Proving Temple's hypothesis for ¹Σ⁺, ³Σ⁺ and ³Π in LiHe₃⁷⁺ (line with spacings R, 3R/2 and R, R = 1 bohr)

Two electrons move in the continuum around fixed nuclei: Li, He(1), He(2) and He(3) lie on a line in that order, with spacings R, 3R/2 and R, where R = 1. In atomic units Ĥ = h₁ + h₂ + 1/r₁₂, with h = −∇²/2 − 3/r_Li − 2/r_He(1) − 2/r_He(2) − 2/r_He(3). Energies omit the nuclear repulsion, 4/1 + 6/1 + 4/1.5 + 4/2.5 + 6/2.5 + 6/3.5 ≈ 18.381. The point group is C∞v, of whose rotations about the z axis only multiples of 45° are used to sort the states. In each of the sectors ¹Σ⁺ (totally symmetric), ³Σ⁺ and ³Π (transforming like x), the levels are E₀ ≤ E₁ ≤ …, with each multiplet counted once. How much repulsion must a bound on E₁ keep for Temple's inequality to bound E₀?

Bounds are rounded outwards (lower ones and ρ down, upper ones up). Gaps and widths come from the printed numbers, and the gaps are rounded up.

For a normalized ψ of K symmetrized correlated Gaussians, λ = ⟨Ĥ⟩ is an upper bound and r = (Ĥ − λ)ψ is the residual. If λ < ρ ≤ E₁, then (Ĥ − E₀)(Ĥ − ρ) ≥ 0, which gives Temple's E₀ ≥ λ − ‖r‖²/(ρ − λ). Even with half its kinetic energy, h is certified to stay above −15.5. So with T the electrons' kinetic energy and any s > 0, Ĥ + c ≥ (T + s)/2 for c = 31 + s/2. Dividing the product by Ĥ + c discounts the residual's short wavelengths, and gives the weighted bound E₀ ≥ λ − μ(ρ + c)/(ρ − λ) for a certified μ ≥ 2⟨r|(T + s)⁻¹|r⟩. Both norms are rounded up far enough to cover the rounding of λ.

The states of h below −2.65 are counted by the eigenvalues above 1 of its Birman–Schwinger kernel. Expanding that in 1540 Sturmians, with a bound on the rest, shows that eigenvalue number 16 is at most 0.979, so there are only 15: 7×σ + 3×π + δ. Gaussian orbitals |i⟩ approximate those, and 5×σ + 3×π more, marked °, allow for correlation. Bounds on their residuals prove h ≥ Σ eᵢ|i⟩⟨i| − 2.65(1 − P), where P projects on all 26. These are the main ones used below, with their radius about the centre of charge, their mean inverse distance from each kind of centre (which shows where they sit) and their e:

orbital | √⟨r²⟩ | ⟨1/r_Li⟩ | ⟨1/r_He(1)⟩ | ⟨1/r_He(2)⟩ | ⟨1/r_He(3)⟩ | e
1σ | 1.45 | 2.62 | 1.39 | 0.46 | 0.31 | −8.154
2σ | 1.30 | 0.59 | 0.83 | 1.80 | 1.10 | −6.684
3σ | 1.32 | 1.20 | 1.67 | 0.87 | 0.78 | −5.989
4σ | 1.79 | 0.49 | 0.73 | 1.24 | 1.64 | −4.635
1π | 1.5 | 0.77 | 0.90 | 0.59 | 0.40 | −4.218
2π | 1.8 | 0.57 | 0.60 | 0.76 | 0.63 | −3.588
5σ | 2.0 | 0.67 | 0.74 | 0.58 | 0.39 | −3.513
6σ | 2.4 | 0.65 | 0.51 | 0.59 | 0.47 | −3.031
7σ | 2.2 | 0.74 | 0.76 | 0.64 | 0.48 | −2.870
3π | 2.2 | 0.57 | 0.58 | 0.56 | 0.56 | −2.769
8σ° | 1.9 | 0.83 | 1.16 | 0.82 | 0.92 | −2.320
4π° | 1.8 | 0.72 | 0.90 | 0.68 | 0.45 | −2.289
5π° | 2.0 | 0.55 | 0.67 | 0.91 | 0.65 | −1.842
6π° | 2.1 | 1.11 | 0.88 | 0.49 | 0.37 | −1.262

Without repulsion a configuration has its bare energy, the sum of its e. A state with an electron outside P is only known to lie above −8.154 − 2.65 = −10.804, a ceiling on every bound from these orbitals. Bazley's projection restores part of the repulsion: by Cauchy–Schwarz, 1/r₁₂ is at least the operator that is (Q r₁₂ Q)⁻¹ on a set Q of configurations and 0 elsewhere, so that replacement lowers every level. A bound is set either by an eigenvalue of the matrix inside Q or by something left outside. Q starts from the lowest two configurations. Each later step adds the lowest one outside if that holds the bound down, and otherwise the one that gains most at that step. The first few give a certificate: with their bare energies D on a diagonal and a rounded matrix M ≥ Q r₁₂ Q, completing squares in D + M⁻¹ − x leaves as many negative ones as there are eigenvalues below x. That is done with the exact M⁻¹ and shown rounded, without terms under 0.0005, and rounding M and x can leave it a little below the table's row for the same configurations. The conclusions use each table's last row, and not these short certificates. Each table also shows how far below λ the two bounds on E₀ fall with that ρ, rounded up.

¹Σ⁺ has 12·13/2 (σ⊗σ) + 6·7/2 (π⊗π) + 1·2/2 (δ⊗δ) = 100 configurations. With K = 256 (45 s), λ = −14.826444, ‖r‖² = 0.617, s = 5, c = 33.5 and μ = 2.41×10⁻⁵.

added to Q | its bare energy | ρ set by | ρ | ρ − λ | Temple gap | weighted gap
nothing |  | 1σ 2σ | −14.838 | −0.011556 | no bound | no bound
(1σ)² | −8.154 − 8.154 = −16.308 | 1σ 2σ | −14.838 | −0.011556 | no bound | no bound
1σ 2σ | −8.154 − 6.684 = −14.838 | Q's matrix | −14.362 | 0.464444 | 1.33 | 0.000994
1σ 3σ | −8.154 − 5.989 = −14.143 | Q's matrix | −14.341 | 0.485444 | 1.28 | 0.000952
(2σ)² | −6.684 − 6.684 = −13.368 | Q's matrix | −14.336 | 0.490444 | 1.26 | 0.000942
1σ 4σ | −8.154 − 4.635 = −12.789 | Q's matrix | −14.334 | 0.492444 | 1.26 | 0.000938
1σ 6σ | −8.154 − 3.031 = −11.185 | Q's matrix | −14.332 | 0.494444 | 1.25 | 0.000935
all 100 |  | Q's matrix | −14.314 | 0.512444 | 1.21 | 0.000903

In this order it takes two configurations to lift ρ above λ. For the first three, with x = −14.342:

rows of M | rows of M⁻¹, to four decimals | diagonal of D + M⁻¹ − x
0.823  −0.174  −0.103 | 1.2689  0.1552  0.1681 | −0.6971
−0.174  2.200  −0.717 | 0.1552  0.5616  0.2909 | 0.0656
−0.103  −0.717  1.439 | 0.1681  0.2909  0.8519 | 1.0509

The quadratic form is about 1.051(v₃ + 0.160v₁ + 0.277v₂)² − 0.724(v₁ − 0.150v₂)² + 0.0014v₂². Outside Q nothing is below (2σ)² at −13.368, so E₁ ≥ −14.342, against the table's −14.341.

³Σ⁺ has 12·11/2 (σ⊗σ) + 6·5/2 (π⊗π) = 81 configurations. With K = 256 (44 s), λ = −14.362819, ‖r‖² = 0.568, s = 5, c = 33.5 and μ = 3.24×10⁻⁵.

added to Q | its bare energy | ρ set by | ρ | ρ − λ | Temple gap | weighted gap
nothing |  | 1σ 3σ | −14.143 | 0.219819 | 2.59 | 0.002854
1σ 2σ | −8.154 − 6.684 = −14.838 | 1σ 3σ | −14.143 | 0.219819 | 2.59 | 0.002854
1σ 3σ | −8.154 − 5.989 = −14.143 | Q's matrix | −13.471 | 0.891819 | 0.637 | 0.000728
1σ 4σ | −8.154 − 4.635 = −12.789 | Q's matrix | −13.447 | 0.915819 | 0.621 | 0.000710
1σ 8σ° | −8.154 − 2.320 = −10.474 | Q's matrix | −13.441 | 0.921819 | 0.617 | 0.000706
3σ 7σ | −5.989 − 2.870 = −8.859 | Q's matrix | −13.438 | 0.924819 | 0.615 | 0.000703
3σ 5σ | −5.989 − 3.513 = −9.502 | Q's matrix | −13.434 | 0.928819 | 0.612 | 0.000700
all 81 |  | Q's matrix | −13.400 | 0.962819 | 0.590 | 0.000677

Dropping the repulsion already gives ρ > λ. For the first three, with x = −13.448:

rows of M | rows of M⁻¹, to four decimals | diagonal of D + M⁻¹ − x
2.312  −0.560  0.256 | 0.4708  0.1520  −0.0128 | −0.9192
−0.560  1.687  −0.564 | 0.1520  0.6859  0.1276 | −0.0091
0.256  −0.564  2.727 | −0.0128  0.1276  0.3943 | 1.0533

The quadratic form is about 1.053(v₃ − 0.012v₁ + 0.121v₂)² − 0.919(v₁ − 0.167v₂)² + 0.0011v₂². Outside Q nothing is below 2σ 3σ at −12.673, so E₁ ≥ −13.448, against the table's −13.447.

³Π has 12·6 (σ⊗π) + 6·1 (π⊗δ) = 78 configurations. With K = 256 (74 s), λ = −11.71033, ‖r‖² = 0.455, s = 10, c = 36 and μ = 7.89×10⁻⁵. This ψ also reaches ³Φ, which Bazley's bound puts above −10.804.

added to Q | its bare energy | ρ set by | ρ | ρ − λ | Temple gap | weighted gap
nothing |  | 1σ 2π | −11.742 | −0.03167 | no bound | no bound
1σ 1π | −8.154 − 4.218 = −12.372 | 1σ 2π | −11.742 | −0.03167 | no bound | no bound
1σ 2π | −8.154 − 3.588 = −11.742 | Q's matrix | −11.259 | 0.45133 | 1.01 | 0.00433
1σ 3π | −8.154 − 2.769 = −10.923 | Q's matrix | −11.246 | 0.46433 | 0.980 | 0.00421
1σ 5π° | −8.154 − 1.842 = −9.996 | Q's matrix | −11.239 | 0.47133 | 0.966 | 0.00415
1σ 6π° | −8.154 − 1.262 = −9.416 | Q's matrix | −11.234 | 0.47633 | 0.956 | 0.00411
1σ 4π° | −8.154 − 2.289 = −10.443 | Q's matrix | −11.228 | 0.48233 | 0.944 | 0.00406
all 78 |  | Q's matrix | −11.210 | 0.50033 | 0.910 | 0.00391

In this order it takes two configurations to lift ρ above λ. For the first three, with x = −11.247:

rows of M | rows of M⁻¹, to four decimals | diagonal of D + M⁻¹ − x
1.642  −0.456  0.084 | 0.6439  0.1276  0.0097 | −0.4811
−0.456  2.348  −0.609 | 0.1276  0.4808  0.1163 | −0.0142
0.084  −0.609  2.425 | 0.0097  0.1163  0.4413 | 0.7653

The quadratic form is about 0.765(v₃ + 0.013v₁ + 0.152v₂)² − 0.481(v₁ − 0.262v₂)² + 0.0012v₂². Outside Q nothing is below 2σ 1π at −10.902, so E₁ ≥ −11.247, against the table's −11.246.

Below, E₀ is enclosed by λ and the smallest gap. Separate Ritz calculations bound E₁ from above. The width of E₀'s enclosure is given relative to the ionization energy (the ion's ground energy, from a separate trial function, less this level's upper bound: −8.150 + 14.826 = 6.676 for ¹Σ⁺, −8.150 + 14.362 = 6.212 for ³Σ⁺, −8.150 + 11.710 = 3.560 for ³Π).

sector | leading configurations of E₀ → E₁ (uncertified) | E₀ | width | E₁ | E₁ − E₀
¹Σ⁺ | (1σ)² (89%) → 1σ 2σ (82%) | [−14.827347, −14.826444] | 0.014% | [−14.314, −14.282] | [0.512, 0.546]
³Σ⁺ | 1σ 2σ (96%) → 1σ 3σ (94%) | [−14.363496, −14.362819] | 0.011% | [−13.4, −13.375] | [0.962, 0.989]
³Π | 1σ 1π (89%) → 1σ 2π (86%) | [−11.71424, −11.71033] | 0.11% | [−11.21, −11.182] | [0.500, 0.533]

The lowest triplet is ³Σ⁺, as the same methods give ³Π ≥ −11.71424 and at least −10.804 in every other sector.